CH₃ torsion in 6-methylfulvene: the A–E splitting

The CH₃ group of 6-methylfulvene (SMILES CC=C1C=CC=C1) turns about its C–C bond. In cm⁻¹, on 2π-periodic functions,

H = −5.47 d²/dφ² + V, V = 490(1 − cos 3φ)/2 − 12(1 − cos 6φ)/2.

V was fitted to MP2/def2-TZVP energies along a relaxed scan, and F = 5.47 comes from the reduced moment of inertia; the rounded numbers define H.

H mixes the waves exp(imφ) only within a class of m modulo 3. Let E_A and E_E be the lowest levels for m ≡ 0 and m ≡ 1, and bound δ = E_E − E_A. All claims are about this model, not about experiment.

Bounds, including derived ones, are rounded outwards (lower ones down, upper ones up). Widths, ratios and the difference of two Ritz values come from the printed numbers.

With c = cos 3φ, V = 233 − 245c + 12c² ≥ 0. The positive function exp(bc) has local energy Hψ/ψ = V + 49.23(bc − b²(1 − c²)). At b = 1.4 that is 136.5092 − 176.078c + 108.4908c², least at c = 0.811, so by Barta's inequality both levels are at least 65.06.

In plane waves the diagonal is 5.47m² + 239, and m is coupled to m ± 3 by −122.5 and to m ± 6 by 3. For E_E keep the 5 waves m = −5, −2, 1, 4, 7, whose diagonal entries are 375.75, 260.88, 244.47, 326.52, 507.03. The lowest eigenvector of this block is about (0.231, 0.586, 0.677, 0.368, 0.099), and gives E_E ≤ 73.16.

Since V ≥ 0 and E_E ≤ 73.2, on the omitted waves H − E_E is at least the diagonal matrix 5.47m² − 73.2, which is 276.88 at m = −8, 473.8 at m = 10, 588.67 at m = −11 and 851.23 at m = 13, and larger beyond. Eliminating them (a Schur complement) therefore takes at most Σₘ H_am H_mb/(5.47m² − 73.2) from the block, as a matrix in a and b. The corners lose 122.5²/276.88 + 3²/588.67 = 54.213 at m = −5 and 122.5²/473.8 + 3²/851.23 = 31.683 at m = 7; the off-diagonal entries beside them lose −1.33 and −0.776, and the diagonal loses 0.0325 at m = −2 and 0.0190 at m = 4. With 69.80 subtracted from its diagonal, the lowered block has the positive pivots 251.7, 132.7, 64.22, 33.28, 0.19. So E_E ≥ 69.80.

Keeping more waves of least |m| in each class gives:

waves | E_A | E_E | δ | width/final δ | time
1 | ≤ 239.0 | ≤ 244.5 | no bound | – | <1 ms
3 | [20, 90] | [−123, 94] | [−213, 74] | 64000 | 7 ms
5 | [70.65, 72.55] | [69.80, 73.16] | [−2.8, 2.6] | 1200 | 20 ms
7 | [71.418, 71.450] | [71.410, 71.482] | [−0.04, 0.07] | 24 | 30 ms
9 | [71.42637, 71.42658] | [71.43079, 71.43142] | [0.00421, 0.00505] | 0.19 | 50 ms
11 | [71.42640955, 71.42641000] | [71.4309158, 71.4309179] | [0.0045058, 0.0045084] | 0.00058 | 70 ms
13 | [71.426409605, 71.426409607] | [71.430916124, 71.430916127] | [0.004506517, 0.004506522] | 1.1×10⁻⁶ | 90 ms

With 1 wave the omitted floor, 49.23 at |m| = 3, is not above the rounded upper bound 239, so E_A has no Schur bound. Barta's bound misses E_A by 6.4, or 1400 times δ, and the Schur bound overtakes it with 5 waves. The two levels' brackets separate with 9 waves. The difference of two Ritz values is no bound: with 7 waves it is 0.032. For 6-methylfulvene the splitting is 135.10 to 135.11 MHz, 0.000824 of the free rotor's value 5.47 cm⁻¹.

Changing one thing at a time:

change | waves | E_A | δ | lower end/0.004506517
CD₃ (F = 2.83) | 17 | [51.885, 51.886] | [3.059×10⁻⁵, 3.060×10⁻⁵] | 0.00679
CT₃ (F = 1.95) | 19 | [43.245, 43.246] | [8.205×10⁻⁷, 8.207×10⁻⁷] | 0.000182
cos 6φ term dropped | 13 | [74.438, 74.439] | [0.00404914, 0.00404919] | 0.899
coefficient 490 lowered to 420 | 11 | [65.469, 65.470] | [0.01018, 0.01019] | 2.26
coefficient 490 raised to 560 | 13 | [76.951, 76.952] | [0.002090, 0.002091] | 0.464

Without the term in cos 6φ H is Mathieu's operator with q = 490/49.23 ≈ 9.95328. The deep-well formula 295.38·√(2/π)·q^(3/4)·exp(−4√q) gives 0.004367, which is 1.08 times the certified 0.00404914.

Gaps and ratios use the printed bounds unless stated. Intermediate decimals and uncertified values are each rounded from full precision. The final splitting is the row with 13 waves.